Lehmann's bounds on two ¹A₁ levels of LiH₃⁴⁺ (centred triangle, R = 1.5 bohr)

Two electrons move in the continuum around fixed nuclei: Li, H(2) and H(3) form an equilateral triangle, at a distance R from H(1) at its centre, where R = 1.5. In atomic units Ĥ = h₁ + h₂ + 1/r₁₂, with h = −∇²/2 − 1/r_H(1) − 3/r_Li − 1/r_H(2) − 1/r_H(3). Energies omit the nuclear repulsion, 2·1/1.5 + 3/1.5 + 1/2.598 + 2·3/2.598 ≈ 6.028. The point group is C2v, with H(1) at (0, 0, −0.50), Li at (0, 0, 1.00), H(2) at (0, 1.30, −1.25) and H(3) at (0, −1.30, −1.25). In the sector ¹A₁ (totally symmetric), the levels are E₀ ≤ E₁ ≤ …, with each multiplet counted once. Enclose the lowest few together.

Energy bounds are rounded outwards (lower ones and ρ down, upper ones up), and certified gaps are rounded up. The height above E₀ and its percentage come from the printed bounds.

The states of h below −0.91 are counted by the eigenvalues above 1 of its Birman–Schwinger kernel. Expanding that in 2024 Sturmians, with a bound on the rest, shows that eigenvalue number 28 is at most 0.967, so there are only 27: 12×a₁ + 6×b₂ + 6×b₁ + 3×a₂. Gaussian orbitals |i⟩ approximate those, and 2×b₂ + 3×a₁ + b₁ more allow for correlation. Bounds on their residuals prove h ≥ Σ eᵢ|i⟩⟨i| − 0.91(1 − P), where P projects on all 33. These are the main ones used below, with their radius about the centre of charge, their mean inverse distance from each kind of centre (which shows where they sit) and their e:

orbital | √⟨r²⟩ | ⟨1/r_H(1)⟩ | ⟨1/r_Li⟩ | ⟨1/r_H(2)⟩ | e
1a₁ | 1.12 | 0.69 | 2.98 | 0.39 | −5.955
2a₁ | 1.23 | 1.38 | 0.75 | 0.67 | −3.444
3a₁ | 2.0 | 0.71 | 0.64 | 0.64 | −2.246
4a₁ | 2.2 | 0.50 | 0.79 | 0.40 | −2.106
5a₁ | 2.4 | 0.67 | 0.53 | 0.49 | −1.758
6a₁ | 2.6 | 0.49 | 0.43 | 0.41 | −1.569
7a₁ | 3.3 | 0.41 | 0.39 | 0.43 | −1.267

Without repulsion a configuration has its bare energy, the sum of its e. A state with an electron outside P is only known to lie above −5.955 − 0.91 = −6.865, a ceiling on every bound from these orbitals. Bazley's projection restores part of the repulsion: by Cauchy–Schwarz, 1/r₁₂ is at least the operator that is (Q r₁₂ Q)⁻¹ on a set Q of configurations and 0 elsewhere, so that replacement lowers every level.

Alone in Q, a configuration is lifted by 1/⟨r₁₂⟩, which is less than its true ⟨1/r₁₂⟩, while the others stay at their bare energies. The lowest few are:

sector | configuration | bare | ⟨r₁₂⟩ | bare + 1/⟨r₁₂⟩ | ⟨1/r₁₂⟩
¹A₁ | (1a₁)² | −5.955 − 5.955 = −11.910 | 0.7384 | −10.56 | 1.86
¹A₁ | 1a₁ 2a₁ | −5.955 − 3.444 = −9.399 | 1.738 | −8.82 | 0.758
¹A₁ | 1a₁ 3a₁ | −5.955 − 2.246 = −8.201 | 2.209 | −7.75 | 0.672
¹A₁ | 1a₁ 4a₁ | −5.955 − 2.106 = −8.061 | 1.978 | −7.56 | 0.728
¹A₁ | 1a₁ 5a₁ | −5.955 − 1.758 = −7.713 | 2.373 | −7.29 | 0.530
¹A₁ | 1a₁ 6a₁ | −5.955 − 1.569 = −7.524 | 2.736 | −7.16 | 0.433
¹A₁ | 1a₁ 7a₁ | −5.955 − 1.267 = −7.222 | 3.590 | −6.94 | 0.386

That projection supplies a ρ ≤ Eₙ. Take the lowest n Ritz functions ψ of K correlated Gaussians, with upper bounds λ and residuals r = (Ĥ − λ)ψ. If their matrix of (Ĥ − x)(Ĥ − ρ) has k negative eigenvalues, then at least k levels lie between x and ρ, so Eₙ₋ₖ > x. That is Lehmann's bound. Even with half its kinetic energy, h is certified to stay above −11.9. So with T the electrons' kinetic energy and any s > 0, Ĥ + c ≥ (T + s)/2 for c = 23.8 + s/2. Dividing the product by Ĥ + c gives a weighted bound, in which (ρ + c)μ takes the place of ‖r‖² when x is near λ, for a certified μ ≥ 2⟨r|(T + s)⁻¹|r⟩. For comparison, "one by one" estimates the gap from applying that to single functions from the top down, each taking as its ρ the better of the result for the level above and Bazley's bound on it.

¹A₁ has 15·16/2 (a₁⊗a₁) + 8·9/2 (b₂⊗b₂) + 7·8/2 (b₁⊗b₁) + 3·4/2 (a₂⊗a₂) = 190 configurations. With Q made from the lowest orbitals:

orbitals | size of Q | E₀ ≥ | E₁ ≥ | E₂ ≥
1 | 1 | −10.556 | −9.399 | −8.201
2 | 3 | −10.537 | −8.800 | −8.201
3 | 4 | −10.536 | −8.799 | −8.201
4 | 5 | −10.534 | −8.798 | −8.201
6 | 12 | −10.500 | −8.765 | −7.713
9 | 21 | −10.494 | −8.764 | −7.694
13 | 34 | −10.493 | −8.763 | −7.692
27 | 126 | −10.479 | −8.756 | −7.670
30 | 153 | −10.455 | −8.748 | −7.650
33 | 190 | −10.363 | −8.734 | −7.640

Take n = 2, ρ = −7.64, s = 5 and c = 26.3. In brackets is each Ritz value's gap to its weighted lower bound, with both rounded outwards:

K | λ₀ | λ₁ | seconds
8 | −10.168 (0.820) | −8.608 (2.184) | 0.6
16 | −10.205 (0.163) | −8.671 (0.736) | 1.2
32 | −10.213 (0.031) | −8.691 (0.155) | 2.9
64 | −10.2151 (0.0045) | −8.695 (0.020) | 8.0
128 | −10.21533 (0.00041) | −8.6959 (0.0022) | 29
256 | −10.215356 (0.000041) | −8.69601 (0.00021) | 110

At K = 256, the certified gaps compare with the estimates from the matrix's diagonal alone:

level | ‖r‖²/(ρ − λ) | unweighted gap | μ(ρ + c)/(ρ − λ) | weighted gap | one by one
E₀ | 0.445/2.575356 ≈ 0.17 | 0.18 | 5.46×10⁻⁶·18.66/2.575356 ≈ 4.0×10⁻⁵ | 0.000041 | 6.3×10⁻⁵
E₁ | 0.399/1.05601 ≈ 0.38 | 0.38 | 1.18×10⁻⁵·18.66/1.05601 ≈ 0.00021 | 0.00021 | 0.00021

level | leading configurations (uncertified) | best enclosure | height above E₀
E₀ | (1a₁)² 95% | [−10.215397, −10.215356] | —
E₁ | 1a₁ 2a₁ 92% | [−8.69622, −8.69601] | [1.519136, 1.519387] (±0.0083%)